Bazley's bounds for two anyons with statistics parameter 1/3 in a trap, with dipolar repulsion

Two anyons in a plane gain the phase exp(iπα), α = 1/3, on exchange, and their wavefunction vanishes at contact. They have H = ½(p₁² + p₂² + r₁² + r₂²) + V in oscillator units, with V = 2/r³ at distance r. E is the lowest level with relative angular momentum α and an unexcited centre of mass.

Bounds are rounded outwards (lower ones down, upper ones up). Gaps come from the printed numbers.

Write the state as f(r) times the free r^(1/3) exp(−r²/4). On f, H = 7/3 + K + V, and means ⟨…⟩ have the weight r^(5/3) exp(−r²/2). Here Krᵏ = k rᵏ − k(k + 2/3) rᵏ⁻², so Kr² = −16/3 + 2r² and Kr⁴ = −(56/3)r² + 4r⁴. ⟨Krᵏ⟩ = 0 and ⟨r⟩ = μ = √2 Γ(11/6)/Γ(4/3) ≈ 1.489719 give ⟨r²⟩ = 8/3, ⟨r³⟩ = (11/3)μ, ⟨r⁴⟩ = 112/9, ⟨r⁵⟩ = (187/9)μ, ⟨r⁶⟩ = 2240/27, ⟨r⁷⟩ = (4301/27)μ, ⟨r⁸⟩ = 58240/81, ⟨r⁹⟩ = (124729/81)μ and ⟨r¹¹⟩ = (4365515/243)μ.

K has eigenfunctions f₀ = 1, f₁ = 1 − (3/8)r² and f₂ = 1 − (3/4)r² + (9/112)r⁴, at 0, 2 and 4, and ⟨f₁²⟩ = ⟨1 − (3/4)r² + (9/64)r⁴⟩ = 1 − 2 + 7/4 = 3/4 and ⟨f₂²⟩ = ⟨1 − (3/2)r² + (81/112)r⁴ − (27/224)r⁶ + (81/12544)r⁸⟩ = 1 − 4 + 9 − 10 + 65/14 = 9/14. If P projects on the first n, Schwarz's inequality gives Bazley's V ≥ P(PV⁻¹P)⁻¹P. K plus this smaller operator is an n × n matrix with all other levels untouched, so its levels are lower bounds. V⁻¹ = r³/2 needs
⟨f₀|r³|f₀⟩ = ⟨r³⟩ = (11/3)μ
⟨f₀|r³|f₁⟩ = ⟨r³ − (3/8)r⁵⟩ = (11/3)μ − (187/24)μ = −(33/8)μ
⟨f₁|r³|f₁⟩ = ⟨r³ − (3/4)r⁵ + (9/64)r⁷⟩ = (11/3)μ − (187/12)μ + (4301/192)μ = (671/64)μ
⟨f₀|r³|f₂⟩ = ⟨r³ − (3/4)r⁵ + (9/112)r⁷⟩ = (11/3)μ − (187/12)μ + (4301/336)μ = (99/112)μ
⟨f₁|r³|f₂⟩ = ⟨r³ − (9/8)r⁵ + (81/224)r⁷ − (27/896)r⁹⟩ = (11/3)μ − (187/8)μ + (12903/224)μ − (124729/2688)μ = −(1089/128)μ
⟨f₂|r³|f₂⟩ = ⟨r³ − (3/2)r⁵ + (81/112)r⁷ − (27/224)r⁹ + (81/12544)r¹¹⟩ = (11/3)μ − (187/6)μ + (12903/112)μ − (124729/672)μ + (623645/5376)μ = (32439/1792)μ.
Normalized, V⁻¹ ≈ [[2.731, −3.548, 0.8212], [−3.548, 10.41, −9.127], [0.8212, −9.127, 20.97]], which is inverted before rounding.
n = 1 gives the level 2/((11/3)μ) ≈ 0.366 < 2, so E − 7/3 ≥ 0.366.
For n = 2, inverting and adding K gives [[0.657, 0.224], [0.224, 2.172]], with lowest eigenvalue 1.4145 − √(0.7575² + 0.224²) ≈ 0.625 < 4, so E − 7/3 ≥ 0.624.
For n = 3, inverting and adding K gives [[0.894, 0.443, 0.158], [0.443, 2.375, 0.146], [0.158, 0.146, 4.105]], with lowest eigenvalue 0.768 < 6, so E − 7/3 ≥ 0.767.

Against the weight's r^(5/3), ⟨r⁻³⟩ diverges, so first-order theory gives no upper bound. Here are the bounds on E − 7/3, with gaps relative to V's shift of this level, about 0.952.
n | lower | below the final upper bound
1 | 0.366 | 62%
2 | 0.624 | 34%
4 | 0.842 | 12%
8 | 0.928 | 2.5%
16 | 0.9492 | 0.32%
32 | 0.95205 | 0.019%
The last step divides the gap by 0.32/0.019 ≈ 17. Inner projections and Rayleigh–Ritz on 24 powers of r, odd ones included and the trial ones starting at r (0.27 s), give 0.95223333 ≤ E − 7/3 ≤ 0.95223408. Altogether 3.28556666 ≤ E ≤ 3.28556742.